He⁺ in a spherical cavity with a harmonic potential and a Neumann wall: Temple and Lehmann bounds

In atomic units, H = −½∇² − 2/r + 0.00125r² acts in the 3D continuum region r < 5, with ∂ψ/∂r = 0 at r = 5. Enclose E, the lowest level with ℓ = 1. Levels are counted within that sector.

Bounds, including intermediate ones, are rounded outwards (lower ones down, upper ones up). Gaps and percentages come from the printed numbers.

If E < ρ ≤ E₂, the second level, then (H − E)(H − ρ) ≥ 0. That gives Temple's E ≥ ⟨H⟩ − variance/(ρ − ⟨H⟩) whenever ⟨H⟩ < ρ. A polynomial with one node whose local energy Hψ/ψ is proved to exceed −0.196 shows that E₂ does too. Rounding down, take ρ = −0.2.

Put r = 5x and write the radial function as r f(x). On 0 < x < 1,
  Hf = [−16x f″ − 64f′ − (320 − 25x³)f]/(800x).
The measure is x⁴ dx, and f needs f′(1) = −f(1). The first three basis functions are
  f₁ = 2 − x,  Hf₁ = −(18/25)/x + 2/5 + (1/16)x² − (1/32)x³
  f₂ = 3x − 2x²,  Hf₂ = −(6/25)/x − 4/5 + (4/5)x + (3/32)x³ − (1/16)x⁴
  f₃ = 4x² − 3x³,  Hf₃ = −4/5 − (13/25)x + (6/5)x² + (1/8)x⁴ − (3/32)x⁵
i, j | ⟨fᵢ, fⱼ⟩ | ⟨fᵢ, Hfⱼ⟩ | ⟨Hfᵢ, Hfⱼ⟩
1, 1 | 29/105 | −58949/504000 | 25005041/443520000
1, 2 | 1/4 | −101711/1008000 | 42381211/887040000
2, 2 | 29/126 | −26937/308000 | 16872001/411840000
1, 3 | 19/84 | −1217/13860 | ≈0.0412706350
2, 3 | 19/90 | −5627/73920 | ≈0.0359396983
3, 3 | 97/495 | −158287/2402400 | 26594501/823680000

Alone, f₁ has ⟨H⟩ = −58949/139200 ≈ −0.4235 and variance 0.02479. Subtracting 0.02479/0.2235 ≈ 0.1109 gives E ≥ −0.535.
The 2×2 secular equation ε² + 0.583543ε + 0.0446719 ≈ 0 has roots −0.49291 and −0.090627 (rounded up), so E ≤ −0.49291. Lehmann's vector, which maximizes the Temple bound, is near
  f = 2f₁ − f₂ = 4 − 5x + 2x²,
  Hf = −(6/5)/x + 8/5 − (4/5)x + (1/8)x² − (5/32)x³ + (1/16)x⁴,
with ⟨H⟩ = −42049/92840 ≈ −0.4529 and variance 0.01990. Subtracting 0.01990/0.2529 ≈ 0.0787 gives E ≥ −0.5316.
The 3×3 secular equation ε³ − 0.0907183ε² − 0.460878ε − 0.0747683 ≈ 0 has roots −0.51943, −0.18176 and 0.79192 (rounded up), so E ≤ −0.51943. Lehmann's vector is near
  f = f₁ + 3f₂ − 2f₃ = 2 + 8x − 14x² + 6x³,
  Hf = −(36/25)/x − 2/5 + (86/25)x − (187/80)x² + (1/4)x³ − (7/16)x⁴ + (3/16)x⁵,
with ⟨H⟩ ≈ −0.426 and variance 0.02346. Subtracting 0.02346/0.226 ≈ 0.104 gives E ≥ −0.530.

More polynomials close the gap, which is given relative to Δ = E₂ − E ≈ 0.331:
functions | Ritz upper | Temple with Ritz's vector | Lehmann lower | gap/Δ | seconds
1 | −0.42 | −0.54 | −0.54 | 0.36 | 0.002
2 | −0.492 | −0.599 | −0.531 | 0.12 | 0.002
3 | −0.519 | −0.578 | −0.530 | 0.033 | 0.004
4 | −0.5260 | −0.5389 | −0.5297 | 0.011 | 0.005
6 | −0.526881 | −0.526983 | −0.526968 | 2.6e-4 | 0.009
8 | −0.52688351 | −0.52688369 | −0.52688365 | 4.2e-7 | 0.01
11 | −0.5268835164585 | −0.5268835164608 | −0.5268835164600 | 4.5e-12 | 0.02

At ρ = −0.2, raising the lower bound from −0.530 to −0.5268835164600 closes 28% of the 3-function gap.

The sector's lowest level of H + g/r is concave in g, with slope ⟨1/r⟩. Local-energy bounds put it above −0.522417 at g = 0.01, above −0.531378 at g = −0.01 and below −0.526883 at g = 0. The two chords give 0.4466 ≤ ⟨1/r⟩ ≤ 0.4495.